Delsarte–Yudin and Cohn–Woo three-point bounds for 40 axes on ℝP⁷ with the inverse-cube repulsion 1/r³

N = 40 undirected axes in ℝ⁸ act as classical particles. Two at an angle θ have the distance r = sin θ. The energy E sums 1/r³ over all 780 pairs, and E₀ is its minimum.

Bounds are rounded outwards (lower ones down, upper ones up). The percentages that pairs and triples leave or close come from the printed bounds.

With t = cos²θ, a pair has f(t) = 1/(1 − t)^(3/2). The zonal polynomials of ℝP⁷ are P₁ = (8t − 1)/7, P₂ = (40t² − 20t + 1)/21, P₃ = (896t³ − 840t² + 180t − 5)/231, P₄ = (3840t⁴ − 5376t³ + 2240t² − 280t + 5)/429, … By the addition theorem, each structure factor S_k = 1 + (1/20) Σ_pairs P_k(t) is a sum of squares. For h = Σ c_k P_k,
E = 800 c₀ − 20 h(1) + Σ_pairs (f − h) + 20 Σ_(k≥1) c_k S_k,
so E₀ ≥ 800 c₀ − 20 h(1) if h ≤ f and c₁, c₂, … ≥ 0.

Where should h touch f? The uniform moments are ⟨t^j⟩ = 1/8, 3/80, 1/64, … If S₁ to S_m vanished, a particle's 39 partners would have Σ t^j = 40⟨t^j⟩ − 1 = 4, 1/2, −3/8, … up to j = m. Rule m, the Gauss or Radau quadrature for these sums, puts w partners at each root t of a polynomial. As f's derivatives are nonnegative, its Hermite interpolant there is an h ≤ f. Each has c_k ≥ 0, and proves E₀ ≥ 20 Σ w f. The last column is the rule's own 1 + Σ w P_(m+1)(t), which no real configuration can make negative. All entries are calculated from the unrounded t and w.
m | polynomial | t (w) | f(t) | lower bound | S_(m+1)
1 | 39t − 4 | 4/39 (39) | 1.176 | 917.46 | −0.17
2 | t(8t − 1) | 0 (7), 1/8 (32) | 1.000, 1.222 | 921.930 | 1.7
At m = 3, 4t² + 19t − 2 has a root outside (0, 1). Rule 2 has S₄ = 0.74, S₅ = 0.98, S₆ = 1.1, S₇ = 0.86, S₈ = 1.1, and nothing negative up to k = 14, so by duality those degrees add nothing.

For an explicit h of degree 2, round the nodes to 0, 0.12, 0.12 (doubled where h is tangent). Calculated unrounded and shown to 6 decimals, f's divided differences are
order 0: 1, 1.211368, 1.211368
order 1: 1.761398, 2.064831
order 2: 2.528615
h = 1 + 1.761398t + 2.528615t(t − 0.12)
= 1 + 1.457964t + 2.528615t²
= 1.277069 + 2.381987 P₁ + 1.327523 P₂.
Here f − h = t(t − 0.12)² f⁽³⁾(ξ)/6 ≥ 0, h(1) = 4.98658 and E₀ ≥ 921.92.

Could real particles follow rule 2? Call its shells A, B. The polynomials ℓ_a = Σ ℓ_ak P_k that are 1 on shell a and 0 on the others are −7 P₁, 1 + 7 P₁. Sums of their products would be uniform averages, so a pair in shell c, at t, would carry 40 Σ ℓ_ak ℓ_bk P_k(t)/n_k − ℓ_a(1)δ_bc − ℓ_b(1)δ_ac triangles with the other sides a and b, where n_k = 1, 35 counts harmonics. The table uses the unrounded t and ℓ.
ab on c | Gram determinant (best signs) | count
AA on A | 1 | 6
AB on A | 0.875 | 0
BB on A | 0.75 | 32
AA on B | 0.875 | 0
AB on B | 0.75 | 7
BB on B | 0.713 | 24
The counts show no obstruction.

For three distinct particles x, y, z let u = x·y, v = x·z, p = y·z − uv and q = (1 − u²)(1 − v²). The zonal polynomials of the azimuths about x become Q₀ = 1, Q₁ = p, Q₂ = (7p² − q)/6, Q₃ = (3p³ − pq)/2, Q₄ = (33p⁴ − 18p²q + q²)/16, Q₅ = (143p⁵ − 110p³q + 15pq²)/48, … Averaged over triples, for i, j of the parity of k, M_k[i, j] = 38⟨u^i v^j Q_k⟩ + ⟨u^(i+j) (1 − u²)^k⟩ is positive semidefinite, by the same addition theorem, and the Gram determinant requires q ≥ p². A semidefinite program adds this up to total degree D, and interval arithmetic verifies its bound.
D | moments | nearest shells t (w) with w > 0.06, uncertified | lower bound | seconds
8 | 14 | 0 (7), 0.13 (32) | no gain | 0.1
12 | 33 | 0 (7), 0.13 (32) | no gain | 0.2
16 | 63 | 0 (7), 0.13 (32) | no gain | 0.6
20 | 107 | 0 (7), 0.13 (32) | no gain | 3.0

The best of 1000 numerical descents has, numerically, 5 kinds of site (16 + 8 + 8 + 4 + 4), with t from 0 to 0.248. Its verified energy gives 921.930 ≤ E₀ ≤ 922.891. Random positions average 1059.3, so the correlation energy (the amount that the upper bound saves) is 136.4. Pairs alone leave 0.70% of the correlation energy. Triples close 0% of that at D = 8, 0% at D = 12, 0% at D = 16 and 0% at D = 20, leaving 0.70%.